Quantum bond vibrations in a C₁₆H₁₂ skeleton with one five-membered ring, one six-membered ring and one seven-membered ring

In a Su–Schrieffer–Heeger model without Coulomb terms, 16 π electrons in all, each of spin ½, move on 16 carbon atoms, bonded along 1–2–3–4–5–1, 3–10–9–8–7–6–4, 8–11–12–13–14–15–16–11. The one-electron matrix h has −t on each of the 18 bonds, and each t is the coordinate of its own untruncated oscillator, with the potential (t − 1)²/κ and the quantum ω. In units of an unstrained bond's hopping, κ = 0.4 and ω = 0.1. Enclose the ground energy E, counted from the free oscillators' zero-point energy.

Bounds are rounded outwards (lower ones down, upper ones up), and both terms of a bond's energy are rounded so as to lower it. The tables' gaps come from the printed numbers.

At t = 1, det(x + h) = (x − 1)(x + 1)(x⁴ + x³ − 3x² − x + 1)(x¹⁰ − x⁹ − 13x⁸ + 11x⁷ + 60x⁶ − 41x⁵ − 117x⁴ + 61x³ + 87x² − 30x − 16). The occupied Hückel levels are −2.365, −2.150, −1.687, −1.356, −1.110, −1.000, −0.741, −0.477, which before rounding give −21.771. A Lewis structure that doubles 1–2, 3–10, 4–5, 6–7, 8–9, 11–16, 12–13, 14–15, at t = 1.4, gives E ≤ −8·2.4 = −19.2.

At any geometry the electrons' energy is at least −tr|X|, with X = h − μ, and tr|X| ≤ tr(A + XA⁻¹X)/2 for every matrix A > 0. That is quadratic in the t's, so H lies above a set of softened harmonic oscillators. For μ = 0 and a diagonal A, each atom adds −A/2. A bond gains −ct², with c the mean of 1/A on its two atoms, and its ground energy is −c/(1 − κc) + (ω/2)(√(1 − κc) − 1).
A = 1.9, as in McClelland's bound, gives E ≥ −16·0.95 − 18(0.6667 + 0.0056) = −27.3014. Better, take A = 1.8 on the twelve atoms with two bonds and 2.2 on the four atoms with three bonds:
eight bonds of type 2–2: c = 5/9, 1 − κc = 7/9, energy −0.7143 − 0.006
eight bonds of type 2–3: c = 50/99, 1 − κc = 79/99, energy −0.633 − 0.0054
two bonds of type 3–3: c = 5/11, 1 − κc = 9/11, energy −0.5556 − 0.0048
So E ≥ −(12·1.8 + 4·2.2)/2 − 8·0.7203 − 8·0.6384 − 2·0.5604 = −27.1904.

From above, relaxing the bonds to t = 1 + κp, with p the bond order, moves the levels to −2.91, −2.66, −2.11, −1.72, −1.38, −1.27, −0.92, −0.61, at an elastic cost of 2.689. From the unrounded levels, that determinant gives E ≤ −24.456, and mixing in states with one phonon and one electron–hole pair gives E ≤ −24.495 (40 ms). The unrounded levels' HOMO–LUMO gap goes from 0.807 to 1.034. The tables give upper minus lower bound relative to the upper bound's gain over Hückel, here 2.724. The choice A = |X|, with μ at the Fermi level, makes the inequality exact at one geometry. At the relaxed one its diagonal is 1.65, 1.56, 1.90, 1.90, 1.56, 1.60, 1.61, 1.89, 1.61, 1.60, 1.96, 1.63, 1.70, 1.66, 1.70, 1.63. The first two rows are worked above, and each later bound is a separate certificate with a full matrix A.
A | E ≥ | gap
a number | −27.3014 | 103%
by number of bonds | −27.1904 | 99%
|X| with every t ≈ 1.24 | −24.630 | 5.0%
|X| at the relaxed geometry | −24.612 | 4.3%
optimized (40 ms) | −24.610 | 4.2%

At the relaxed geometry the comparison potential touches the true one and is convex, so for classical nuclei that geometry is the global minimum (to 10⁻⁶ in energy). The optimized A leaves frequencies of 0.74 to 0.90 times ω. Against the determinant it loses 0.154, 1.1% of that in the potential's minimum and 98.9% in zero-point energy, while the phonon admixture gains 0.039. Uncertified:
bonds | Hückel p | relaxed t | mean t in the lower bound
1–2, 1–5 | 0.65 | 1.26 | 1.26
2–3, 4–5 | 0.60 | 1.24 | 1.24
3–4 | 0.41 | 1.16 | 1.16
3–10, 4–6 | 0.57 | 1.23 | 1.23
6–7, 9–10, 12–13, 15–16 | 0.68 | 1.27 | 1.27
7–8, 8–9 | 0.59 | 1.24 | 1.23
8–11 | 0.39 | 1.15 | 1.15
11–12, 11–16 | 0.61 | 1.25 | 1.24
13–14, 14–15 | 0.66 | 1.26 | 1.26

one change | range of relaxed t | E ≥, relaxed A | E ≥, optimized A | E ≤ | gap
ω = 0.03 | as above | −24.504 | −24.503 | −24.468 | 1.3%
ω = 0.3 | as above | −24.923 | −24.908 | −24.562 | 12%
ω = 0.5 | as above | −25.234 | −25.195 | −24.618 | 20%
ω = 1 | as above | −26.011 | −25.878 | −24.729 | 39%
κ = 0.1 | 1.04 to 1.07 | −22.485 | −22.485 | −22.453 | 4.7%
κ = 0.2 | 1.08 to 1.14 | −23.196 | −23.195 | −23.134 | 4.5%
κ = 0.3 | 1.11 to 1.21 | −23.905 | −23.904 | −23.815 | 4.4%
κ = 1.2 | 1.39 to 1.83 | −30.248 | −30.230 | −29.929 | 3.7%
κ = 1.5 | 1.47 to 2.03 | unstable | −32.338 | −31.966 | 3.6%